Twelve spin-polarized electrons on Haldane's sphere at 2l = 17 with V₁ repulsion

N = 12 spin-polarized electrons share the 18 orbitals of one Landau level on a sphere, a finite shell with l = 17/2. That is the value 2l = (5/3) N − 3 of the Read–Rezayi ν = 3/5 state. With n_m the number of pairs of angular momentum 2l − m (m odd), and Haldane's pseudopotentials V_m as coefficients,
H = n₁.
Bound the ground-state energy E.

After allowing for any numerical error, bounds are rounded outwards (lower ones down, upper ones up), and the certificate's constant down. Gaps come from the printed numbers.

The 9 numbers n_m ≥ 0 sum to 66. Spread evenly over the pair states they give 14.2353, the mean energy of all 18,564 states. The occupations 011111100001111110 of the L_z orbitals give E ≤ 12.1106. An unrestricted determinant (0.1 s) gives E ≤ 11.6490. The best vector in 676 occupation states (60 ms) gives E ≤ 11.0001. Gaps to the best upper bound are given as shares of the 3.2352 gained below that mean.

Minimizing ⟨H⟩ over mean n_m, under conditions that every state obeys, bounds E from below. The rank-k density multipole has the square G_k = 12 + 2 Σ R_k(m) n_m ≥ 0, where the 6j symbol in R_k(m) = 18(−1)^m{17/2 17/2 17−m; 17/2 17/2 k} makes it a polynomial in x = (17 − m)(18 − m)/161.5 − 1: R₁ = x, R₂ = (969 x² + 6 x − 323)/640. The six holes form h_m = n_m − (1/3) w_m ≥ 0 pairs in a channel of w_m states, so n₁ ≥ 11, n₃ ≥ 29/3, n₅ ≥ 25/3 and so on.
The G_k with k ≤ 2 leave the bound at the trivial 0.
With G₁, …, G₃ alone, the minimum 5.5810 has n₁ ≈ 5.581, n₃ ≈ 30.97, n₉ ≈ 14.37 and n₁₁ ≈ 15.08, where R₃ ≈ −0.211, −0.402, 0.416, 0.110 and G₁ = G₂ = G₃ = 0. Dually, with rounded multipliers, every V_m ≥ 0.3043 + 0.9015 R₁ + 0.9453 R₂ + 0.5708 R₃, and Σ R_k n_m ≥ −6, so E ≥ 66·0.3043 − 6·2.4176 ≥ 5.5782.
With G₁, …, G₄ alone, the minimum 6.8849 has n₁ ≈ 6.8849, n₃ ≈ 27.45, n₇ ≈ 2.88, n₉ ≈ 24.10 and n₁₇ = 103/22, where R₄ ≈ −0.440, 0.031, 0.066, −0.361, 1.000 and G₁ = G₂ = G₃ = G₄ = 0. Dually, again with rounded multipliers, every V_m ≥ 0.3790 + 0.9738 R₁ + 1.0595 R₂ + 0.7270 R₃ + 0.2622 R₄, so E ≥ 66·0.3790 − 6·3.0225 ≥ 6.8790.
With G₁, …, G₈ alone, the minimum 7.1822 has n₁ ≈ 7.18226, n₃ ≈ 26.22, n₇ ≈ 10.92, n₉ ≈ 7.96, n₁₁ ≈ 10.61, n₁₃ ≈ 0.545 and n₁₇ ≈ 2.56, where R₈ ≈ −0.116, −0.322, −0.197, −0.031, 0.310, −0.361, 1.000 and G₁ = G₂ = G₃ = G₄ = G₇ = G₈ = 0.
With G₁, …, G₁₀ alone, the minimum 8.0033 has n₁ ≈ 8.0033, n₃ ≈ 22.20, n₅ ≈ 7.43, n₇ ≈ 4.24, n₉ ≈ 12.71, n₁₁ ≈ 5.02, n₁₃ ≈ 5.01 and n₁₇ = 61/44, where R₁₀ ≈ −0.018, −0.244, −0.152, 0.216, −0.197, 0.111, 0.066, 1.000 and G₁ = G₂ = G₃ = G₇ = G₈ = G₉ = G₁₀ = 0.
Each row gives the bound, and the multipole that its minimum violates most, both from unrounded n_m.
conditions | E ≥ | gap | worst multipole | time
G_k, k ≤ 2 | 0.0000 | 340% | G₃ = −43 | <1 ms
G_k, k ≤ 3 | 5.5810 | 168% | G₄ = −13 | <1 ms
G_k, k ≤ 4 | 6.8849 | 127% | G₇ = −17 | <1 ms
G_k, k ≤ 5 | 6.8849 | 127% | G₇ = −17 | 1 ms
G_k, k ≤ 6 | 6.8849 | 127% | G₇ = −17 | 1 ms
G_k, k ≤ 8 | 7.1822 | 118% | G₉ = −19 | 2 ms
G_k, k ≤ 10 | 8.0033 | 93% | G₁₁ = −4.6 | 2 ms
G_k, k ≤ 12 | 8.2774 | 84% | G₁₆ = −0.94 | 2 ms
G_k, k ≤ 16 | 8.2931 | 84% | all ≥ 0 | 3 ms
all G_k, holes | 11.0000 | 0.0031% | all ≥ 0 | 4 ms

A rounded certificate for the full linear program subtracts
h₁
from H, leaving the constant 11.000000 and pair energies ≥ 0.000000. So E ≥ 0 + 11.000000 ≥ 11.0000.

In all, 11.0000 ≤ E ≤ 11.0001.

The mean n_m at each optimum, and the structure factor from all the unrounded n_m (uncertified):
m | x | spread evenly | linear program | best trial
1 | 0.68 | 14.24 | 11.00 | 11.00
3 | 0.30 | 12.51 | 16.47 | 14.58
5 | −0.03 | 10.78 | 10.20 | 11.61
7 | −0.32 | 9.06 | 7.00 | 9.03
9 | −0.55 | 7.33 | 5.67 | 7.35
11 | −0.74 | 5.61 | 8.47 | 5.61
13 | −0.88 | 3.88 | 5.19 | 4.01
15 | −0.96 | 2.16 | 1.67 | 2.32
17 | −1.00 | 0.43 | 0.33 | 0.48
G_k/12 for k = 1, …, 12, linear program: 0, 0.38, 0, 0.41, 1.26, 0.40, 0.50, 0.31, 0, 0.28, 0.29, 0.27.
Best trial: 0.03, 0.09, 0.29, 0.68, 0.71, 0.60, 0.44, 0.34, 0.29, 0.26, 0.26, 0.30.

With the same H and other fluxes:
2l | E ≥ | E ≤
15 | 14.5000 | 14.5001
16 | 12.7647 | 12.7648
17 | 11.0000 | 11.0001
18 | 9.2105 | 9.2106
The cusp E(16) + E(18) − 2E(17) lies between −0.0250 and −0.0246, so it is negative.